Casimir bounds for spins 1/2 on a polyhedron of 12 triangles and 4 hexagons

All 16 sites have spin s = 1/2. H = Σ J Sᵢ·Sⱼ over 30 bonds:
J = 1 on the path 1–2–…–16, 1–3, 1–4, 2–4, 2–11, 3–15, 5–7, 5–8, 6–8, 7–14, 9–11, 9–12, 10–12, 13–15, 13–16, 14–16
Bound E₀, the lowest of its 65,536 energies, by splitting H into solvable pieces.

Bounds are rounded outwards (lower ones down, upper ones up). Gaps, the slack and its shares come from the printed numbers.

If H is a sum of pieces, E₀ is at least the sum of their lowest eigenvalues. S(A) sums the spins on the sites A, so S(A)² = Σ s(s+1) + 2Σ Sᵢ·Sⱼ. Two such spins of sizes a and b, coupled to c (written a ⊗ b → c), have S(A)·S(B) = [c(c+1) − a(a+1) − b(b+1)]/2. Images are under the 24 symmetries generated by (2 3)(7 8)(9 14)(10 16)(11 15)(12 13), (2 4 3)(5 15 11)(6 16 10)(7 13 9)(8 14 12) and (1 6 10)(2 5 9)(3 7 12)(4 8 11)(13 15 14).

Minimizing each bond, E₀ ≥ −30×(1/2)×(1/2 + 1) = −22.5. That would need S₂·S(1,3,4,11) = −4×0.75 = −3, below its minimum −1.5.

A star is a site with some of its neighbours. A linear program shares the couplings among stars:
  0.5 S₂·S(1,3,4,11) ≥ −0.5×(1/2)×(2 + 1) = −0.75 [12 images]
  0.5 S₁·S(2,3,4) ≥ −0.5×(1/2)×(3/2 + 1) = −0.625; likewise S₆·S(5,7,8), S₁₀·S(9,11,12) and S₁₆·S(13,14,15)
Pairs in several pieces get their full J: 2×0.5 = 1 on 1–2, 2–3, 2–11 (and pairs equivalent by symmetry). So E₀ ≥ −12×0.75 − 4×0.625 = −11.5. No weights do better: ⟨Sᵢ·Sⱼ⟩ = −5/12 on 1–2, 2–3; −0.25 on 2–11 (and images) obeys all such inequalities at this energy. But it makes S(1,2,3,4)² = 3 + 2×(−6×5/12) = −2, below its minimum 0.

Adding triangles and tetrahedra:
  0.25 S(1,2,3,4)² ≥ 0; likewise S(5,6,7,8)², S(9,10,11,12)² and S(13,14,15,16)²
  0.25 S₂·S(1,3,11) ≥ −0.25×(1/2)×(3/2 + 1) = −0.3125 [24 images]
Pairs in several pieces get their full J: 0.5 + 2×0.25 = 1 on 1–2, 2–3; 4×0.25 = 1 on 2–11 (and pairs equivalent by symmetry). Subtract the squares' s(s+1) terms, 4×0.75 = 3. So E₀ ≥ −24×0.3125 − 3 = −10.5. Bicliques such as S(1,2)·S(3,4) gain nothing.

S(A)², S(B)² and S(A)·S(B) commute, so mixed pieces are solvable too, bonded or not:
  0.062 S(1,2)·S(3,4,11) + 0.078 S(1,2)² is least at 0 ⊗ 3/2 → 3/2: 0.062×0 + 0.078×0 = 0 [12 images]
  0.416 S₂·S(1,3,4,11) + 0.052 S(1,3,4,11)² is least at 1/2 ⊗ 2 → 3/2: 0.416×(−1.5) + 0.052×6 = −0.312 [12 images]
  −0.02 S₂·S(9,10,11,12) + 0.006 S(9,10,11,12)² is least at 1/2 ⊗ 0 → 1/2: −0.02×0 + 0.006×0 = 0 [12 images]
  −0.084 S(2,11)·S(1,3,4) + 0.021 S(2,11)² + 0.036 S(1,3,4)² is least at 1 ⊗ 1/2 → 3/2: −0.084×0.5 + 0.021×2 + 0.036×0.75 = 0.027 [12 images]
  −0.062 S₁·S₅ ≥ −0.062×(1/2)×(1/2) = −0.0155 [12 images]
Pairs in several pieces get their full J: 0.416 + 0.156 + 2×0.104 + 2×0.072 + 2×0.062 + 3×0.012 − 0.084 = 1 on 1–2; 0.104 + 0.062 − 0.02 − 0.062 − 0.084 = 0 on 1–5; 2×0.416 + 0.104 + 0.072 + 2×0.062 + 3×0.012 − 2×0.084 = 1 on 2–3; 0.104 − 0.02 − 0.084 = 0 on 2–5; 2×0.416 + 2×0.062 + 2×0.042 − 2×0.02 = 1 on 2–11 (and pairs equivalent by symmetry). Subtract the squares' s(s+1) terms, 6.456×0.75 = 4.842. So E₀ ≥ −12×0.312 + 12×0.027 − 12×0.0155 − 4.842 = −8.448.

Any state's mean energy bounds E₀ from above. A collinear state with 2, 3, 5, 6, 9, 10, 13, 14 down frustrates 1–4, 2–3, 5–6, 7–8, 9–10, 11–12, 13–14, 15–16 and gives −22×0.25 + 8×0.25 = −3.5. In a coupled state Sᵢ acts as gᵢS(A) (projection theorem), with g = 1 at first. Joining A to B adds the energy K times the product S(A)·S(B), where K = Σ J gᵢgⱼ over the bonds between them:
  Align S(4,15) to 1: g = 1/2.
  Align S(5,14) to 1: g = 1/2.
  Align S(6,9) to 1: g = 1/2.
  Align S(12,16) to 1: g = 1/2.
  S₁ with S₂, 1/2 ⊗ 1/2 → 0: product (0 − 0.75 − 0.75)/2 = −0.75, K = 1, energy −0.75.
  S₃ with S(4,15), 1/2 ⊗ 1 → 1/2: product (0.75 − 0.75 − 2)/2 = −1, K = 2×1×(1/2) = 1, energy −1; g scales by (0.75 − 1)/0.75 = −1/3 and 4/3.
  S(12,16) with S₁₃, 1 ⊗ 1/2 → 1/2: product (0.75 − 2 − 0.75)/2 = −1, K = 2×1×(1/2) = 1, energy −1; g scales by (2 − 1)/0.75 = 4/3 and −1/3.
  S(6,9) with S(12,13,16), 1 ⊗ 1/2 → 1/2: product (0.75 − 2 − 0.75)/2 = −1, K = 1×(1/2)×(2/3) = 1/3, energy −1/3; g scales by (2 − 1)/0.75 = 4/3 and −1/3.
  S(6,9,12,13,16) with S₈, 1/2 ⊗ 1/2 → 0: product (0 − 0.75 − 0.75)/2 = −0.75, K = 2×1×(2/3) = 4/3, energy −1.
  S₁₀ with S₁₁, 1/2 ⊗ 1/2 → 0: product (0 − 0.75 − 0.75)/2 = −0.75, K = 1, energy −0.75.
  S(3,4,15) with S₇, 1/2 ⊗ 1/2 → 1: product (2 − 0.75 − 0.75)/2 = 0.25, K = 0, energy 0; g scales by 1/2 and 1/2.
  S(3,4,7,15) with S(5,14), 1 ⊗ 1 → 0: product (0 − 2 − 2)/2 = −2, K = 2×1×(1/3)×(1/2) + 2×1×(1/2)×(1/2) = 5/6, energy −5/3.
So E₀ ≤ −2×0.75 − 3×1 − 1/3 − 5/3 = −6.5, with S = 0.

method | certified E₀ | relative gap to −7.1189
30 bonds | ≥ −22.5000 | 216%
+ 148 stars | ≥ −11.5000 | 62%
+ 20 triangles and tetrahedra | ≥ −10.5000 | 47%
+ 12 bicliques | ≥ −10.5000 | 47%
60 pieces as above | ≥ −8.4480 | 19%
best mixed pieces found on pairs, ≤ 6 connected sites, stars or bicliques (<0.1 s) | ≥ −8.4293 | 18%
SDP, ⟨O†O⟩ ≥ 0 for O linear in the spins (9 moments, <0.1 s) | ≥ −10.5001 | 47%
SDP, O quadratic (269 moments, 0.5 s) | ≥ −7.3511 | 3.3%
collinear | ≤ −3.5000 | 51%
coupled | ≤ −6.5000 | 8.7%
matrix-product state (69 multiplets kept, S = 0, 1 s) | ≤ −7.1189 | 0

Uncertified ⟨Sᵢ·Sⱼ⟩, averaged over images, in the matrix-product state (coupled state in brackets): −0.227 (−0.208) on 1–2, −0.132 (−0.139) on 2–3, −0.468 (−0.389) on 2–11. The last split's slack, −7.1189 + 8.448 = 1.3291, divides among its pieces by how far their means in that state (from unrounded correlations) exceed their minima:
piece | mean | minimum | share with images
−0.084 S(2,11)·S(1,3,4) + 0.021 S(2,11)² + 0.036 S(1,3,4)² | 0.0727 | 0.027 | 41%
0.416 S₂·S(1,3,4,11) + 0.052 S(1,3,4,11)² | −0.2802 | −0.312 | 29%
0.062 S(1,2)·S(3,4,11) + 0.078 S(1,2)² | 0.014 | 0 | 13%
−0.02 S₂·S(9,10,11,12) + 0.006 S(9,10,11,12)² | 0.0099 | 0 | 9%
−0.062 S₁·S₅ | −0.0061 | −0.0155 | 8%